Moment hierarchy for the mixed-spin (1/2, 2) Heisenberg model on the dice lattice

Spins 1/2 (A sites) and 2 (B sites) sit on the infinite dice lattice (the dual of the tiling 3.6.3.6). Its 2D cell has three sites (A, B1, B2), and B1(1,0) is B1 shifted by (1,0) cells. Each cell's six bonds are equivalent, with J = 1: A–B1, A–B1(1,0), A–B1(0,1), A–B2, A–B2(−1,0), A–B2(0,−1).
H = Σ J Sᵢ·Sⱼ counts each bond once, with ħ = 1. Bound the ground-state energy per site, e.

Bounds and proved ranges are rounded outwards (lower ends down, upper ends up). Gaps and percentages come from the printed numbers.

Let c be the mean of ⟨S·S⟩ over the bonds. Then e = 2c. Squares give a first bound. Their four-spin terms cancel by S×S = iS, and an unbonded pair is given its extreme S·S.
Let S be A's spin, and L the sum over B1, B1(1,0), B1(0,1), B2, B2(−1,0), B2(0,−1). For U = −13S − 0.5 L + iS×L and V = 6.5 + S·L,
  0 ≤ U†·U + V² = 169 + 50S·L + L².
On average S·L = 6c and L² ≤ 156, so 300c ≥ −325.
Multiplying by 0.006667 gives e ≥ −2.16678 + R, with the remainder R = −0.0001 c. Since c ≤ 1, R ≥ −0.0001. So e ≥ −2.1669.

Any state bounds e from above. These repeat a unit along the given cell vectors, perhaps with commuting or disjoint gates on top, so that interval arithmetic can evaluate them on the infinite lattice.
optimized unit | repeated by | e ≤
three unentangled spins | (1,0) (0,1) | −2 + 10⁻⁶
three spins with 6 commuting gates exp(−iθSᶻSᶻ), one a bond, in local axes | (1,0) (0,1) | −2.1536
three 8-site clusters | (3,−2) (1,2) | −2.0925
three 8-site clusters joined by two 3-site and four 2-site gates | (3,−2) (1,2) | −2.1214

The matrix ⟨P†Q⟩ over any list of operators is positive semidefinite in every state. A ground state averaged over symmetries keeps its energy, so entries can be equated under translations and 12 point operations, and many vanish or coincide by spin symmetries and time reversal. Optimizing over the remaining entries, or moments, is a semidefinite program, whose dual certificate is verified in interval arithmetic. Lists are centred on A and B1, with 1 included, and reach is the sum of an operator's sites' distances from the centre, in bonds. For example, with A, B1, B2 as sites 0 to 2, the matrix's real part, summed over components, includes
P \ Q | S₀ | S₁ | S₂ | iS₀×S₁ | iS₀×S₂
S₀ | 3/4 | c | c | −c | −c
S₁ | c | 6 | ⟨S₁·S₂⟩ | c | 0
S₂ | c | ⟨S₁·S₂⟩ | 6 | 0 | c
iS₀×S₁ | −c | c | 0 | 3 − (1/2)c | (1/2)⟨S₁·S₂⟩
iS₀×S₂ | −c | 0 | c | (1/2)⟨S₁·S₂⟩ | 3 − (1/2)c

rung | operators added (how many at each centre) | moments | e ≥ | relative gap to −2.1536 | seconds
1 | Sᵢ to reach 1 (7+4) | 5 | −4.2427 | 97% | <0.1
2 | Sᵢ to reach 6 (91+100) | 75 | −4.2427 | 97% | 0.1
3 | Sᵢ·Sⱼ on bonds to reach 7 (72+72) | 156 | −2.5343 | 18% | 0.3
4 | Sᵢ×Sⱼ on bonds to reach 7 (72+72) | 315 | −2.3114 | 7.3% | 0.9
5 | rank-2 SᵢSⱼ on bonds to reach 7 (72+72) | 315 | −2.3111 | 7.3% | 1
6 | products of spins two steps apart to reach 2 (63+45) | 720 | −2.1600 | 0.30% | 2
7 | three-spin products to reach 3 (108+72) | 1331 | −2.1591 | 0.26% | 4
8 | Sᵢ to reach 7 (133+121); Sᵢ·Sⱼ on bonds to reach 15 (288+288); Sᵢ×Sⱼ on bonds to reach 9 (114+111); rank-2 SᵢSⱼ on bonds to reach 15 (288+288); products of spins two steps apart to reach 6 (387+405); three-spin products to reach 5 (156+204) | 5842 | −2.1589 | 0.25% | 170
Rank 2 is the symmetric traceless part of the tensor product, and pairs two steps apart get all three products. Three-spin products live on connected triples, as Sᵢ(Sⱼ·Sₖ) and Sᵢ·(Sⱼ×Sₖ). The levels of a six-arm star require 6c ≥ −6.5, but rungs 1, 2, 3, 4 and 5 have −12.728, −12.728, −7.603, −6.934 and −6.933. Rung 6 has −6.480.

Starting from rung 7's −2.1591, each group of operators is either dropped or extended by one shell, and the extensions' gains were used to choose rung 8:
operators | e ≥ if dropped | next reach (how many) | moments | e ≥ if extended
Sᵢ | −2.1608 | 7 (133+121) | 1530 | −2.1591
Sᵢ·Sⱼ on bonds | −2.1592 | 9 (114+111) | 1441 | −2.1591
Sᵢ×Sⱼ on bonds | −2.1661 | 9 (114+111) | 1549 | −2.1591
rank-2 SᵢSⱼ on bonds | −2.1591 | 9 (114+111) | 1659 | −2.1591
products of spins two steps apart | −2.1598 | 4 (207+180) | 1862 | −2.1589
three-spin products | −2.1600 | 4 (132+84) | 1498 | −2.1591
Dropping Sᵢ×Sⱼ on bonds costs most, 0.007 or 127% of that rung's gap. Of the extensions that were run, that of products of spins two steps apart gains most, 0.0002 or 3.6% of that rung's gap. Adding Sᵢ·Sⱼ on bonds gained 1.7084 at first, but only 0.0001 of that is lost by dropping them now.

Rung 8 raises the −2.1669 worked out above to −2.1589, with a separate certificate that isn't printed. So −2.1589 ≤ e ≤ −2.1536, which is 0.1536 to 0.1589 below the unentangled state's −2. Quantum Monte Carlo on 972 sites at temperature 1/20 gives an uncertified −2.1579 ± 0.0003. Minimizing and maximizing a mean under rung 7 and e ≤ −2.1536 bounds it too.
symmetry-averaged mean | rung 8, uncertified | proved range
S·S on A–A(1,0) (2 steps) | 0.227 | 0.215 to 0.237
S·S on A–B1(1,1) (3 steps) | −0.924 | −0.972 to −0.877
S·S on A–B1(−1,0) (3 steps) | −0.922 | −0.964 to −0.877
S·S on A–A(1,1) (4 steps) | 0.215 | 0.191 to 0.239
S·S on A–A(2,0) (4 steps) | 0.215 | 0.187 to 0.241